Band bottom of an orthorhombic array of antidots with space group Pbcn

A particle in the infinite continuum has H = −∇²/(4π²) + V. The cell is spanned by perpendicular vectors of lengths 1, 0.8 and 1.25. With centres in fractional coordinates, V = 6 in balls of radius 0.17 centred at (0.15, 3/8, 5/8), (0.15, 5/8, 1/8), (0.35, 1/8, 1/8), (0.35, 7/8, 5/8), (0.65, 1/8, 3/8), (0.65, 7/8, 7/8), (0.85, 3/8, 7/8) and (0.85, 5/8, 3/8); and V = 0 elsewhere. Bound its least energy E₀.

Bounds are rounded outwards (lower ones down, upper ones up), and each term in a sum's upper bound is rounded up. Percentage widths come from the printed numbers.

The balls fill f = 8×(4π/3)×0.17³ ≈ 0.16464 of the cell. So ⟨V⟩ ≈ 0.9878, its variance is σ² ≈ 4.951, and 0 ≤ E₀ ≤ 0.988. Wave vectors are listed in the reciprocal basis, so exp(2πi G·r) is periodic for integers G = (h, j, l), and |G|² = h² + 1.5625j² + 0.64l². The ground state is periodic, and every wave but the constant has kinetic energy t = |G|² ≥ 0.64. Temple's bound fails, since 0.64 doesn't exceed ⟨V⟩. Capping all those t at 0.64 lowers H to 0.64 + V minus 0.64 times the projector on the constant. So E is a lower bound if 0.64 + V − E is positive, with harmonic mean at least 0.64. At E = 0.096 that mean is 1/(0.16464/6.544 + 0.83536/0.544) ≈ 0.6407.

The Fourier coefficients are V(G) = V f F S, where F = 3(sin x − x cos x)/x³ at x = 2π|G| × radius, and S is the mean of exp(−2πi G·r) over the centres. Let w sum |V(G)|² over a set of equivalent G, so that by Parseval the w total σ². Among the first shells, it vanishes for (0, 0, 1), (1, 0, 0), (0, 1, 0), (1, 0, 1), (0, 1, 1) and (0, 0, 2). Off the constant, H ≥ t, so by the Schur complement any E below 0.64 with Σ w/(t − E) ≤ ⟨V⟩ − E is a lower bound. Try E = −0.327, with F and w calculated from unrounded values:

G | count | t | x | F | S | w | w/(t + 0.327) ≤
(1, 1, 0) | 4 | 2.5625 | 1.71 | 0.737 | −0.416 | 0.3658 | 0.1266
(1, 1, 1) | 8 | 3.2025 | 1.91 | 0.679 | 0.294 | 0.3110 | 0.0882

The remaining 4.2742, or 86% of σ², has t ≥ 3.56 and adds at most 1.0997. The total, 1.3145, is under ⟨V⟩ − E ≥ 1.3148, so E₀ ≥ −0.327, which is worse than 0.096, and even than min V.

Now keep all waves below t = Λ, and write [g] for a function's matrix in them. Schur's bound subtracts ([V²] − [V]²)/(Λ − E) from [V]. Capping the kinetic energy at Λ replaces [V] by [1/(Λ + V − E)]⁻¹ − Λ + E, since a positive g is at least [1/g]⁻¹. Either way, E is a lower bound if t plus that matrix has no eigenvalue below E.

waves | Λ | Ritz (upper) | Schur | capped | width/(⟨V⟩ − E₀) | time
1 | 0.640 | 0.99 | −1.42 | 0.09 | 194% | 5 ms
15 | 2.56 | 0.99 | −0.59 | 0.30 | 149% | 6 ms
51 | 5.56 | 0.60 | 0.30 | 0.43 | 37% | 10 ms
143 | 10.9 | 0.537 | 0.465 | 0.485 | 11% | 33 ms
413 | 21.0 | 0.533 | 0.499 | 0.505 | 6.0% | 0.3 s
987 | 38.6 | 0.5239 | 0.5138 | 0.5146 | 2.0% | 2.4 s

So 0.5146 ≤ E₀ ≤ 0.5239. The table's percentages take ⟨V⟩ − E₀ as 0.4639. From 143 waves on, the width falls about as Λ^−1.4. The Ritz state has kinetic energy 0.25, and 4.5% of its weight in the balls, which fill 16%.

Second-order perturbation theory has Σw/t ≈ 0.1428 + 0.0971, plus at most 1.2007. Its energy, in [−0.453, 0.748], isn't placed on either side of E₀ by these bounds.

At other strengths:

V scaled by | ⟨V⟩ | capped, one wave | E₀ from 413 waves
−1 | −0.988 | −5.476 | [−2.384, −2.287]
0.25 | 0.247 | 0.076 | [0.2015, 0.2045]
1 | 0.988 | 0.096 | [0.505, 0.533]
4 | 3.951 | 0.103 | [0.79, 0.93]